Bazley's bounds for two electrons on a 4-sphere, with truncated Coulomb repulsion

Two electrons on the surface of a 4-sphere in ℝ⁵ have H = −½(∇₁² + ∇₂²) + V, with V = 8/(1 + r) along the chord r, for unit radius. E is the lowest level of symmetry ³D°, whose states are functions of r times (x₁y₂ − x₂y₁)(z₁ + z₂) + (x₁z₂ − x₂z₁)(y₁ + y₂).

Bounds are rounded outwards (lower ones down, upper ones up). Gaps come from the printed numbers.

Write the state as f(r) times the free state with orbital momenta 1 and 2. On f, H = 7 + K + V, and means ⟨…⟩ have the weight r⁵(4 − r²)³ on [0, 2]. Here Krᵏ = ¼k(k + 12) rᵏ − k(k + 4) rᵏ⁻², so Kr² = −12 + 7r² and Kr⁴ = −32r² + 16r⁴. ⟨Krᵏ⟩ = 0 and ⟨r⟩ = 1280/1001 give ⟨r²⟩ = 12/7, ⟨r³⟩ = 1024/429, ⟨r⁴⟩ = 24/7, ⟨r⁵⟩ = 12288/2431, ⟨r⁶⟩ = 160/21, ⟨r⁷⟩ = 49152/4199, ⟨r⁸⟩ = 128/7 and ⟨r⁹⟩ = 65536/2261.

K has eigenfunctions f₀ = 1, f₁ = 1 − (7/12)r² and f₂ = 1 − (4/3)r² + (3/8)r⁴, at 0, 7 and 16, and ⟨f₁²⟩ = ⟨1 − (7/6)r² + (49/144)r⁴⟩ = 1 − 2 + 7/6 = 1/6 and ⟨f₂²⟩ = ⟨1 − (8/3)r² + (91/36)r⁴ − r⁶ + (9/64)r⁸⟩ = 1 − 32/7 + 26/3 − 160/21 + 18/7 = 1/21. If P projects on the first n, Schwarz's inequality gives Bazley's V ≥ P(PV⁻¹P)⁻¹P. K plus this smaller operator is an n × n matrix with all other levels untouched, so its levels are lower bounds. V⁻¹ = (1 + r)/8 needs
⟨f₀|1 + r|f₀⟩ = ⟨1 + r⟩ = 1 + 1280/1001 = 2281/1001
⟨f₀|1 + r|f₁⟩ = ⟨1 + r − (7/12)r² − (7/12)r³⟩ = 1 + 1280/1001 − 1 − 1792/1287 = −1024/9009
⟨f₁|1 + r|f₁⟩ = ⟨1 + r − (7/6)r² − (7/6)r³ + (49/144)r⁴ + (49/144)r⁵⟩ = 116587/306306
⟨f₀|1 + r|f₂⟩ = ⟨1 + r − (4/3)r² − (4/3)r³ + (3/8)r⁴ + (3/8)r⁵⟩ = −1280/153153
⟨f₁|1 + r|f₂⟩ = ⟨1 + r − (23/12)r² − (23/12)r³ + (83/72)r⁴ + (83/72)r⁵ − (7/32)r⁶ − (7/32)r⁷⟩ = −5120/171171
⟨f₂|1 + r|f₂⟩ = ⟨1 + r − (8/3)r² − (8/3)r³ + (91/36)r⁴ + (91/36)r⁵ − r⁶ − r⁷ + (9/64)r⁸ + (9/64)r⁹⟩ = 316487/2909907.
Normalized, V⁻¹ ≈ [[0.2848, −0.03480, −0.004787], [−0.03480, 0.2855, −0.04197], [−0.004787, −0.04197, 0.2855]], which is inverted before rounding.
n = 1 gives the level 8/(2281/1001) ≈ 3.511 < 7, so E − 7 ≥ 3.510.
For n = 2, inverting and adding K gives [[3.5638, 0.4345], [0.4345, 10.5560]], with lowest eigenvalue 7.0599 − √(3.4961² + 0.4345²) ≈ 3.537 < 16, so E − 7 ≥ 3.536.
For n = 3, inverting and adding K gives [[3.5683, 0.4536, 0.1265], [0.4536, 10.6381, 0.5424], [0.1265, 0.5424, 19.5845]], with lowest eigenvalue 3.539 < 27, so E − 7 ≥ 3.538.

Rayleigh–Ritz in the same functions gives upper bounds. Here are the bounds on E − 7, with gaps relative to V's shift of this level, about 3.54.
n | lower | upper | gap
1 | 3.510 | 3.570 | 1.7%
2 | 3.5369 | 3.5399 | 0.085%
4 | 3.53908 | 3.53920 | 0.0034%
8 | 3.5391855 | 3.5391879 | 6.8×10⁻⁵%
16 | 3.539187753 | 3.539187778 | 7.1×10⁻⁷%
32 | 3.53918777739 | 3.53918777755 | 4.5×10⁻⁹%
Altogether 10.53918777739 ≤ E ≤ 10.53918777755.